Two spinless fermions in a triple well, in one dimension

Two spinless fermions (ħ = m = 1) move in the continuum on the whole line, in the potential v(x) = −2.5 exp(−(x + 3)²/0.5625) − 3 exp(−x²/0.5625) − 2 exp(−(x − 3)²/0.5625). They have the softened dipolar repulsion w(r) = 1/(r² + 0.5625)^(3/2). E is the lowest level, and E′ the second level.

Bounds, including those on v and orbital energies, are rounded outwards (lower ones down, upper ones up). Gaps come from the printed numbers.

Cutting the line at ±9 with Neumann conditions can only lower E, and v ≥ −0.001 outside. With one or two particles out there, their repulsion dropped and the rest bounded as below, the energy is at least −1.706 − 0.001 = −1.707 or −2 × 0.001 = −0.002. So a lower bound for |x| < 9 holds on the whole line, up to −1.707.

Inside the cuts, orbitals 1 to 4 have energies of at least −1.7054, −1.3382, −0.9951, −0.0331. Dropping w gives E ≥ −1.7054 − 1.3382 = −3.0436.

A preliminary trial state gives E ≤ −2.99. Bazley's inequality w ≥ P[P(w + c)⁻¹P]⁻¹P − c holds for any projection P and shift c > 0. If P keeps the orbital products with energy under the cutoff −2.99 + c, all others stay at or above −2.99, and a finite matrix gives the bound. For the orbitals (1,2) alone, ⟨w⟩ ≈ 0.081 − 0.028 ≈ 0.053 would become 1/1.829 − 0.5 ≈ 0.047 at c = 0.5. The cutoff −2.49 keeps (1,2) and (1,3), where 1/(w + 0.5) ≈ [[1.829, −0.002], [−0.002, 1.824]]. From unrounded entries and orbital energies, H becomes [[−2.9966, 0.0006], [0.0006, −2.6521]], which gives −2.997. The best trial state's main configurations in the first eight orbitals have these uncertified weights.
orbitals | energy | in that matrix's lowest state | in the best trial state
(1,2) | −1.7054 − 1.3382 = −3.0436 | 1.0000 | 0.9988
(1,4) | −1.7054 − 0.0331 = −1.7385 | left out | 0.0004
(2,4) | −1.3382 − 0.0331 = −1.3713 | left out | 0.0003
all others | – | under 0.0005 | 0.0005

Rayleigh–Ritz with walls at ±9 gives upper bounds, and gaps are relative to w's effect, 0.0509.
c | cutoff | Neumann states | lower | upper | gap | time
0.5 | −2.49 | 2 | −2.9966 | −2.9902 | 13% | 30 ms
1.5 | −1.49 | 6 | −2.9935 | −2.9910 | 4.9% | 30 ms
3 | 0.01 | 28 | −2.99288 | −2.99227 | 1.2% | 40 ms
5 | 2.01 | 81 | −2.99273 | −2.99257 | 0.31% | 40 ms
10 | 7.01 | 213 | −2.992691 | −2.992672 | 0.037% | 70 ms
So −2.992691 ≤ E ≤ −2.992672. Removing one particle leaves one particle in [−1.70535, −1.70534], costing 1.287322 to 1.287351.

The same method encloses the other states.
state | bound without w (inside the cuts) | main orbitals and weight | lower | upper | minus E
second level | −2.7005 | (1,3), over 99% | −2.6477294 | −2.6477270 | [0.3449426, 0.3449640]
third level | −2.3333 | (2,3), over 99% | −2.3265077 | −2.3265055 | [0.6661643, 0.6661855]

Other repulsions give:
w | E | E′ − E
0.1/(r² + 0.5625)^(3/2) | [−3.03817, −3.03815] | [0.34337, 0.34340]
0.25/(r² + 0.5625)^(3/2) | [−3.03033, −3.03031] | [0.34375, 0.34378]
0.5/(r² + 0.5625)^(3/2) | [−3.01751, −3.01750] | [0.34427, 0.34429]
1.5/(r² + 0.5625)^(3/2) | [−2.96877, −2.96876] | [0.34528, 0.34530]